Dicke model of 2 + 4 + 10 qubits

Qubits with Pauli matrices X, Y, Z form groups of N = 2, 4 and 10, and Σₛ sums over group s. They couple to an untruncated mode through q = a + a† and yₛ = ΣₛXᵢ/√Nₛ. In units of a's quantum,
H = a†a + 0.125Σ₁Zᵢ + 0.75Σ₂Zᵢ + Σ₃Zᵢ + 0.6qy₁ + 0.25qy₂ + 0.2qy₃.
Enclose the ground energy E over all spin sectors, and ⟨q²⟩.

Bounds are rounded outwards (lower ones down, upper ones up), and product states' energies are rounded up. Gaps come from the printed numbers.

With |A|² = A†A, a†a = |a − a†|²/4 + q²/4 − 1/2, so the commuting coordinates x = (q, y₁, y₂, y₃) have the potential xᵀKx/4, with K = [1, 1.2, 0.5, 0.4; 1.2, 0, 0, 0; 0.5, 0, 0, 0; 0.4, 0, 0, 0]. The qubits' splittings are Δ = 0.25, 1.5, 2. If each group were an oscillator (Holstein–Primakoff), the squared frequencies would be the eigenvalues of diag(1, 0.25, 1.5, 2)(K + diag(0, 0.25, 1.5, 2)), so z⁴ − 7.3125z³ + 14.648125z² − 5.4396875z − 2.81625 = 0 and z ≈ −0.279, 0.987, 2.49, 4.11. A negative root means that ⟨X⟩ = 0 is unstable at large N, so there is no estimate. A product state with ⟨X⟩ = 0.991, 0.344, 0.138, and each mode in its best Gaussian state, gives E ≤ −13.9650. Ritz's method on 1365 permutation-symmetric states about ⟨X⟩ = 0 gives E ≤ −14.0119, a gain of C ≈ 0.0469.

From below, subtract |A|²/4 for one operator A on each mode and each qubit, as if the ground state were a Gaussian in x.
For a: A = (a − a†) + 0.94q + 1.316y₁ + 0.217y₂ + 0.139y₃. Its commutator leaves (0.94 − 1)/2 = −0.03.
For a qubit of group 1: A = −icY + 1.373(X − y₁/√2) + (0.143q + 0.292y₁ − 0.022y₂ − 0.01y₃)/√2. Its own X has the weight 1.373 + (0.292 − 1.373)/2 = 0.8325, so c = 0.25/0.8325 ≈ 0.30030 makes the commutator supply 0.125Z. In the sum over the group, Σ(X − y/√N)² = N − y² and its cross terms cancel, so the group costs 2(c² + 1.373²)/4 ≤ 0.9877.
For a qubit of group 2: A = −icY + 1.271(X − y₂/√4) + (0.241q − 0.224y₁ + 1.251y₂ − 0.01y₃)/√4. Its own X has the weight 1.271 + (1.251 − 1.271)/4 = 1.266, so c = 1.5/1.266 ≈ 1.18483, and the cost is 4(c² + 1.271²)/4 ≤ 3.0193.
For a qubit of group 3: A = −icY + 1.423(X − y₃/√10) + (0.193q − 0.129y₁ − 0.013y₂ + 1.415y₃)/√10. Its own X has the weight 1.423 + (1.415 − 1.423)/10 = 1.4222, so c = 2/1.4222 ≈ 1.40627, and the cost is 10(c² + 1.423²)/4 ≤ 10.0064.
Let W's rows be the linear forms in x that end each A. What is left of K is
K + diag(0, 1.373², 1.271², 1.423²) − WᵀW = [0.000621, 0.000085, 0.000184, 0.000085; 0.000085, 0.001192, −0.000601, 0.000291; 0.000184, −0.000601, 0.002698, 0.000522; 0.000085, 0.000291, 0.000522, 0.003183].
That is positive semidefinite, with the nonzero pivots 6.2e-4, 0.0012, 0.0023, 0.0029, so E ≥ −0.03 − 0.9877 − 3.0193 − 10.0064 = −14.0434.

With more digits, and with parts of W left out:
restriction | lower bound | gap/C | time
no x in the mode's A (adiabatic) | −14.466 | 9.7 | 20 ms
W diagonal | −15.298 | 27 | 20 ms
no q in the qubits' A | −14.110 | 2.1 | 20 ms
no y in the mode's A | −14.416 | 8.6 | 20 ms
no restriction | −14.0404 | 0.61 | 20 ms

Re-optimized squares give H + 0.05q² ≥ −13.8038 and H − 0.05q² ≥ −14.4162. Subtracting E ≤ −14.0119 and dividing shows 4.162 ≤ ⟨q²⟩ ≤ 8.086 in the ground state, where a's vacuum has 1.

With one thing changed, and C taken afresh in each row:
change | product state's ⟨X⟩ | its energy | oscillator estimate | E | gap/C
mode–qubit couplings × 0.25 | 0, 0, 0 | −13.250000 | −13.273063 | [−13.271762, −13.271673] | 0.0041
× 0.5 | 0.759, 0.057, 0.022 | −13.2732 | unstable | [−13.3579, −13.3545] | 0.042
× 0.75 | 0.964, 0.175, 0.067 | −13.503 | unstable | [−13.584, −13.565] | 0.31
× 1.5 | 0.999, 0.738, 0.384 | −16.062 | unstable | [−16.146, −16.111] | 0.71
× 2 | 1, 0.917, 0.657 | −20.604 | unstable | [−20.689, −20.642] | 1.2
each N × 4 | 0.991, 0.344, 0.138 | −55.860 | unstable | [−55.919, −55.899] | 0.51
each N × 20 | 0.991, 0.344, 0.138 | −279.301 | unstable | [−279.358, −279.340] | 0.46